Bounds on the lowest ²B₃u and ⁴B₁g levels of He₄H⁶⁺ (flat bow tie, R = 1.25 bohr)

Three electrons move in the continuum around fixed nuclei: the equilateral triangles H–He(1)–He(2) and H–He(3)–He(4), of side R, point in opposite directions from H, in one plane, with He(1) on the same side as He(3), where R = 1.25. In atomic units Ĥ = h₁ + h₂ + h₃ + 1/r₁₂ + 1/r₁₃ + 1/r₂₃, with h = −∇²/2 − 1/r_H − 2/r_He(1) − 2/r_He(2) − 2/r_He(3) − 2/r_He(4). Energies omit the nuclear repulsion, 4·2/1.25 + 2·4/1.25 + 2·4/2.165 + 2·4/2.5 ≈ 19.695. The point group is D2h, with H at (0, 0, 0) and He(1) at (−1.08, 0.63, 0) and the others placed by symmetry. In each of the sectors ²B₃u (transforming like x) and ⁴B₁g (transforming like xy), the levels are E₀ ≤ E₁ ≤ …, with each multiplet counted once. Enclose E₀.

Bounds are rounded outwards (lower ones and ρ down, upper ones up). Percentage gaps come from the printed numbers.

The simplest bound unites the centres. With the hydrogen-like g_A = −∇²/2 − 9/r_A, h = (1/9)g_H + (2/9)g_He(1) + (2/9)g_He(2) + (2/9)g_He(3) + (2/9)g_He(4), so dropping the repulsion and filling each g's shells gives at least −91.125 for doublets (1s² 2s) and −60.75 for quartets (1s 2s 2p). The states of h below −2.31 are counted by the eigenvalues above 1 of its Birman–Schwinger kernel. Expanding that in 1925 Sturmians, with a bound on the rest, shows that eigenvalue number 21 is at most 0.952, so there are only 20: 5×ag + 4×b₃u + 3×b₂u + 2×b₁g + 3×b₁u + b₂g + b₃g + au. Gaussian orbitals |i⟩ approximate those, and 2×ag + b₂g + 2×b₃u + b₃g + b₂u more allow for correlation. Bounds on their residuals prove h ≥ Σ eᵢ|i⟩⟨i| − 2.31(1 − P), where P projects on all 27. These are the main ones used below, with their radius about the centre of charge, their mean inverse distance from each kind of centre (which shows where they sit) and their e:

orbital | √⟨r²⟩ | ⟨1/r_H⟩ | ⟨1/r_He(1)⟩ | e
1ag | 1.11 | 1.25 | 0.93 | −7.010
1b₃u | 1.31 | 0.87 | 1.01 | −6.444
1b₂u | 1.37 | 0.84 | 0.94 | −5.444
1b₁g | 1.47 | 0.76 | 1.02 | −5.074
2ag | 1.3 | 1.35 | 0.84 | −4.743
1b₁u | 1.4 | 0.86 | 0.64 | −4.315
1b₂g | 1.8 | 0.66 | 0.63 | −3.528
2b₂u | 1.7 | 0.71 | 0.71 | −3.173

Without repulsion a configuration has its bare energy, the sum of its e. Bazley's projection restores part of the repulsion: by Cauchy–Schwarz, 1/r₁₂ is at least the operator that is (Q r₁₂ Q)⁻¹ on a set Q of orbital pairs and 0 elsewhere. One use of it is to split Ĥ into pairs, as half the sum of hᵢ + hⱼ + 2/rᵢⱼ. Each term is then above −12.407 (³B₃u) as a triplet and −12.586 (¹Ag) as a singlet. That gives (3/4)(−12.407 − 12.586) ≥ −18.745 for doublets, which have on average 3/2 pairs of each kind, and (3/2)(−12.407) ≥ −18.611 for quartets, whose three pairs are all triplets. With the three projected repulsions kept together, a state with an electron outside P is only known to lie above the other two electrons' bound plus that electron's −2.31. That is a ceiling on the bounds, at −13.237 − 2.31 = −15.547 for doublets and −12.920 − 2.31 = −15.230 for quartets. With all pairs in Q, the sectors with the lowest bounds are:

sector | lowest configuration | bare | configurations | E₀ ≥
²B₃u | (1ag)² 1b₃u | −7.010 − 7.010 − 6.444 = −20.464 | 904 | −18.346
²Ag | 1ag (1b₃u)² | −7.010 − 6.444 − 6.444 = −19.898 | 914 | −17.850
²B₂u | (1ag)² 1b₂u | −7.010 − 7.010 − 5.444 = −19.464 | 844 | −17.416
²B₁g | (1ag)² 1b₁g | −7.010 − 7.010 − 5.074 = −19.094 | 834 | −17.149
²B₁u | (1ag)² 1b₁u | −7.010 − 7.010 − 4.315 = −18.335 | 794 | −16.321
⁴B₁g | 1ag 1b₃u 1b₂u | −7.010 − 6.444 − 5.444 = −18.898 | 391 | −17.162
⁴B₂u | 1ag 1b₃u 1b₁g | −7.010 − 6.444 − 5.074 = −18.528 | 370 | −16.813
⁴B₃u | 1ag 1b₃u 2ag | −7.010 − 6.444 − 4.743 = −18.197 | 374 | −16.397
⁴B₂g | 1ag 1b₃u 1b₁u | −7.010 − 6.444 − 4.315 = −17.769 | 366 | −16.047
⁴B₁u | 1ag 1b₃u 1b₂g | −7.010 − 6.444 − 3.528 = −16.982 | 358 | −15.374

The next bare energies in ²B₃u are 1ag 1b₃u 2ag at −18.197, 1ag 1b₂u 1b₁g at −17.528 and 1b₃u (1b₂u)² at −17.332. The next bare energies in ⁴B₁g are 1ag 1b₁g 2ag at −16.827, 1b₃u 1b₂u 2ag at −16.631 and 1ag 1b₃u 2b₂u at −16.627. With Q limited to pairs of the lowest orbitals (47 s in all), the ceiling and the first two levels' bounds are:

orbitals | ²B₃u ceiling | E₀ ≥ | E₁ ≥ | ⁴B₁g ceiling | E₀ ≥ | E₁ ≥
2 | −15.606 | −18.511 | −17.702 | −15.268 | −18.403 | −16.829
3 | −15.597 | −18.499 | −17.702 | −15.268 | −17.299 | −16.829
4 | −15.593 | −18.476 | −17.701 | −15.267 | −17.257 | −16.276
6 | −15.570 | −18.422 | −16.465 | −15.243 | −17.227 | −16.107
9 | −15.562 | −18.390 | −16.260 | −15.236 | −17.201 | −16.100
13 | −15.559 | −18.384 | −16.245 | −15.235 | −17.188 | ceiling
20 | −15.556 | −18.372 | −16.203 | −15.234 | −17.181 | ceiling
23 | −15.550 | −18.353 | −16.161 | −15.231 | −17.170 | ceiling
27 | −15.547 | −18.346 | −16.153 | −15.230 | −17.162 | ceiling

For a normalized ψ of K symmetrized correlated Gaussians, λ = ⟨Ĥ⟩ is an upper bound and r = (Ĥ − λ)ψ is the residual. If λ < ρ ≤ E₁, then (Ĥ − E₀)(Ĥ − ρ) ≥ 0, which gives Temple's E₀ ≥ λ − ‖r‖²/(ρ − λ). Even with half its kinetic energy, h is certified to stay above −9.8. So with T the electrons' kinetic energy and any s > 0, Ĥ + c ≥ (T + s)/2 for c = 29.4 + s/2. Dividing the product by Ĥ + c discounts the residual's short wavelengths, and gives the weighted bound E₀ ≥ λ − μ(ρ + c)/(ρ − λ) for a certified μ ≥ 2⟨r|(T + s)⁻¹|r⟩. Both norms are rounded up far enough to cover the rounding of λ.

²B₃u has ρ = −16.153, s = 5 and c = 31.9:

K | λ | ‖r‖² | μ | Temple's bound | weighted bound | seconds
2 | −17.872 | 13.1 | 0.533 | −25.50 | −22.755 | 0.3
4 | −18.074 | 11.2 | 0.275 | −23.91 | −20.329 | 0.6
8 | −18.177 | 8.13 | 0.141 | −22.20 | −19.274 | 1.5
16 | −18.231 | 6.81 | 0.0612 | −21.51 | −18.695 | 4.5
32 | −18.253 | 3.92 | 0.0225 | −20.12 | −18.422 | 14
64 | −18.2611 | 1.96 | 0.00740 | −19.191 | −18.3164 | 51
128 | −18.2636 | 1.17 | 0.00198 | −18.818 | −18.2784 | 210

In the last row ρ − λ = 2.1106, so the weighted bound subtracts 0.00198·15.747/2.1106 ≤ 0.0148.

⁴B₁g has ρ = −15.23, s = 5 and c = 31.9:

K | λ | ‖r‖² | μ | Temple's bound | weighted bound | seconds
2 | −16.758 | 15.0 | 0.524 | −26.58 | −22.475 | 0.3
4 | −16.965 | 11.1 | 0.225 | −23.37 | −19.127 | 0.6
8 | −17.048 | 9.07 | 0.129 | −22.04 | −18.231 | 1.4
16 | −17.101 | 5.90 | 0.0484 | −20.26 | −17.533 | 4.7
32 | −17.120 | 3.43 | 0.0169 | −18.94 | −17.270 | 14
64 | −17.1265 | 2.13 | 0.00465 | −18.25 | −17.1674 | 58
128 | −17.1282 | 1.17 | 0.00121 | −17.745 | −17.1389 | 220

In the last row ρ − λ = 1.8982, so the weighted bound subtracts 0.00121·16.67/1.8982 ≤ 0.0107.

Here are the lower bounds together. In brackets is each one's gap to the best upper bound, relative to the ionization energy (the ion's ground energy, from a separate trial function, less this level's upper bound: −13.211 + 18.263 = 5.052 for ²B₃u) and the mean electron repulsion (1.714 for ⁴B₁g).

method | ²B₃u | ⁴B₁g
united centres | −91.125 (1442%) | −60.75 (2545%)
bare | −20.464 (44%) | −18.898 (103%)
pairs | −18.745 (9.5%) | −18.611 (87%)
Bazley, 27 orbitals | −18.346 (1.6%) | −17.162 (2.0%)
Temple | −18.818 (11%) | −17.745 (36%)
weighted | −18.2784 (0.29%) | −17.1389 (0.62%)
E₀ ∈ | [−18.2784, −18.2636] | [−17.1389, −17.1282]

⁴B₁g − ²B₃u is in [1.1247, 1.1502], and the first row whose bound on ⁴B₁g proves that order is "Bazley, 27 orbitals". Adding at least 19.695 for the centres puts ²B₃u above 1.416, at least 7.416 above separated ground-state He⁺ + He⁺ + He⁺ + He²⁺ + H⁺ (−2 − 2 − 2 = −6). Adding at least 19.695 for the centres puts ⁴B₁g above 2.556, at least 8.556 above separated ground-state He⁺ + He⁺ + He⁺ + He²⁺ + H⁺. The lowest doublet is ²B₃u, as the same methods give ²Ag ≥ −17.850, ²B₂u ≥ −17.416, ²B₁g ≥ −17.149 and at least −16.321 in every other sector. The lowest quartet is ⁴B₁g, as the same methods give ⁴B₂u ≥ −16.813, ⁴B₃u ≥ −16.397, ⁴B₂g ≥ −16.047 and at least −15.374 in every other sector. The last trial functions have these means, which are not bounds (Σ runs over the electrons or their pairs, and equivalent centres are averaged):

state | kinetic energy | r₁₂ | Σ1/rᵢⱼ | Σ1/r_H | Σ1/r_He(1)
²B₃u | 5.665 | 1.81 | 2.075 | 3.144 | 2.858
⁴B₁g | 6.893 | 1.98 | 1.714 | 2.800 | 2.867